A colour centre with 10 nuclei, in a field

An electron spin 1/2 has H = 50 Sᶻ + Σ A S·I (model values, MHz) with 1 × ¹⁵N (I = 1/2, A = 50), 3 × ¹³C (I = 1/2, A = 10), 3 × ¹³C (I = 1/2, A = 5) and 3 × ¹³C (I = 1/2, A = 1). Bound the lowest energy E at M = Sᶻ + Σ Iᶻ = −7/2, 1/2 and 5/2.

Bounds are rounded outwards (lower ones down, upper ones up), and the pieces' minima and the coefficients in Hψ/ψ are rounded down. Gains and percentages come from the printed bounds.

A star of bonds has no sign problem, so by Perron–Frobenius each group's total spin K is maximal in the lowest state, K = (1/2, 3/2, 3/2, 3/2). Give each a piece A S·K + βSᶻ − μm, with m = Sᶻ + Kᶻ. These sum to H − μM if Σβ = 50 + 3μ, and then E ≥ μM + the sum of their minima. Their lower Breit–Rabi levels are −A/4 − μm − ½√(A²(K+½)² + 2Aβm + β²), or AK/2 ± β/2 − μm in the stretched states m = ±(K+½). With μ = 0, β = (42, 5, 2, 1) gives E ≥ −45.150 − 13.957 − 6.818 − 1.573 = −67.498 at every M.

Barta's bound is E ≥ min Hψ/ψ for any ψ > 0, with the off-diagonal elements made negative. View a group as 2K qubits with n up, and take ψ = Π zⁿ. To the diagonal energy, flip-flops add −Σ|A|z(2K − n)/2 with the electron up, and −Σ|A|n/(2z) with it down.

M = −7/2. The basis state Sᶻ = −1/2, Kᶻ = (1/2, −1/2, −3/2, −3/2) gives E ≤ −(50 + 50×1/2 − 10×1/2 − 5×3/2 − 1×3/2)/2 = −30.5. With μ = −7 the minima are:
  A = 50, β = 14.6, at m = 0: −12.5 − ½√(50² + 14.6²) ≥ −38.545
  A = 10, β = 15.1, at m = −1: −2.5 − 7 − ½√(20² − 302 + 15.1²) ≥ −18.528
  A = 5, β = 4.7, at m = −2 (stretched): 3.75 − 2.35 − 14 ≥ −12.600
  A = 1, β = −5.4, at m = −1: −0.25 − 7 − ½√(2² + 10.8 + 5.4²) ≥ −10.566
So E ≥ −38.545 − 18.528 − 12.600 − 10.566 + 24.5 = −55.739. With z = (1.55, 0.842, 0.296, 0.0479), Hψ/ψ is at least:
  electron up, Σn = 1: −53.172 + 63.75n₁ + 9.21n₂ + 3.24n₃ + 0.523n₄, least at (0, 0, 0, 1): −52.649
  electron down, Σn = 2: −0.5 − 41.13n₁ − 10.939n₂ − 10.946n₃ − 10.939n₄, least at (1, 0, 1, 0): −52.576
So E ≥ −52.649 by Barta. Diagonalizing 13 states certifies [−45.0613, −45.0612], with ⟨Kᶻ⟩ ≈ (0.26, −0.57, −1.42, −1.50).

M = 1/2. The basis state Sᶻ = −1/2, Kᶻ = (1/2, 3/2, 1/2, −3/2) gives E ≤ −(50 + 50×1/2 + 10×3/2 + 5×1/2 − 1×3/2)/2 = −45.5. With μ = −1 the minima are:
  A = 50, β = 35.9, at m = 0: −12.5 − ½√(50² + 35.9²) ≥ −43.277
  A = 10, β = 4.3, at m = 1: −2.5 + 1 − ½√(20² + 86 + 4.3²) ≥ −12.731
  A = 5, β = 4.8, at m = 0: −1.25 − ½√(10² + 4.8²) ≥ −6.797
  A = 1, β = 2, at m = −2 (stretched): 0.75 − 1 − 2 ≥ −2.250
So E ≥ −43.277 − 12.731 − 6.797 − 2.250 − 0.5 = −65.555. With z = (1.77, 1.77, 2.5, 1), Hψ/ψ is at least:
  electron up, Σn = 5: −90.55 + 69.25n₁ + 13.85n₂ + 8.75n₃ + n₄, least at (0, 0, 2, 3): −70.05
  electron down, Σn = 6: −0.5 − 39.125n₁ − 7.825n₂ − 3.5n₃ − n₄, least at (1, 3, 2, 0): −70.1
So E ≥ −70.1 by Barta. Diagonalizing 46 states certifies [−55.0384, −55.0383], with ⟨Kᶻ⟩ ≈ (0.39, 1.42, 0.57, −1.50).

M = 5/2. The basis state Sᶻ = −1/2, Kᶻ = (1/2, 3/2, 3/2, −1/2) gives E ≤ −(50 + 50×1/2 + 10×3/2 + 5×3/2 − 1×1/2)/2 = −48.5. With μ = −0.4 the minima are:
  A = 50, β = 41, at m = 0: −12.5 − ½√(50² + 41²) ≥ −44.831
  A = 10, β = 3.8, at m = 1: −2.5 + 0.4 − ½√(20² + 76 + 3.8²) ≥ −13.173
  A = 5, β = 2, at m = 1: −1.25 + 0.4 − ½√(10² + 20 + 2²) ≥ −6.418
  A = 1, β = 2, at m = 0: −0.25 − ½√(2² + 2²) ≥ −1.665
So E ≥ −44.831 − 13.173 − 6.418 − 1.665 − 1 = −67.087. With z = (2.1, 2.8, 6.6, 37), Hψ/ψ is at least:
  electron up, Σn = 7: −199 + 77.5n₁ + 19n₂ + 19n₃ + 19n₄, least at (0, 3, 3, 1): −66
  electron down, Σn = 8: −0.5 − 36.905n₁ − 6.786n₂ − 2.879n₃ − 0.514n₄, least at (1, 3, 3, 1): −66.914
So E ≥ −66.914 by Barta. Diagonalizing 25 states certifies [−57.1894, −57.1893], with ⟨Kᶻ⟩ ≈ (0.41, 1.49, 1.50, −0.50).

Each bound's distance from the upper end of E's enclosure, relative to that end's gain below the basis state. The last two bounds optimize a log ψ that is quadratic in the n's:
M | gain | pieces | Barta | quadratic, lower | quadratic, upper
−7/2 | 14.5612 | 73% | 52% | −45.0613 (<0.01%) | −45.0612 (<0.01%)
1/2 | 9.5383 | 110% | 158% | −55.42 (4.0%) | −55.0372 (0.012%)
5/2 | 8.6893 | 114% | 112% | −57.265 (0.87%) | −57.1893 (<0.01%)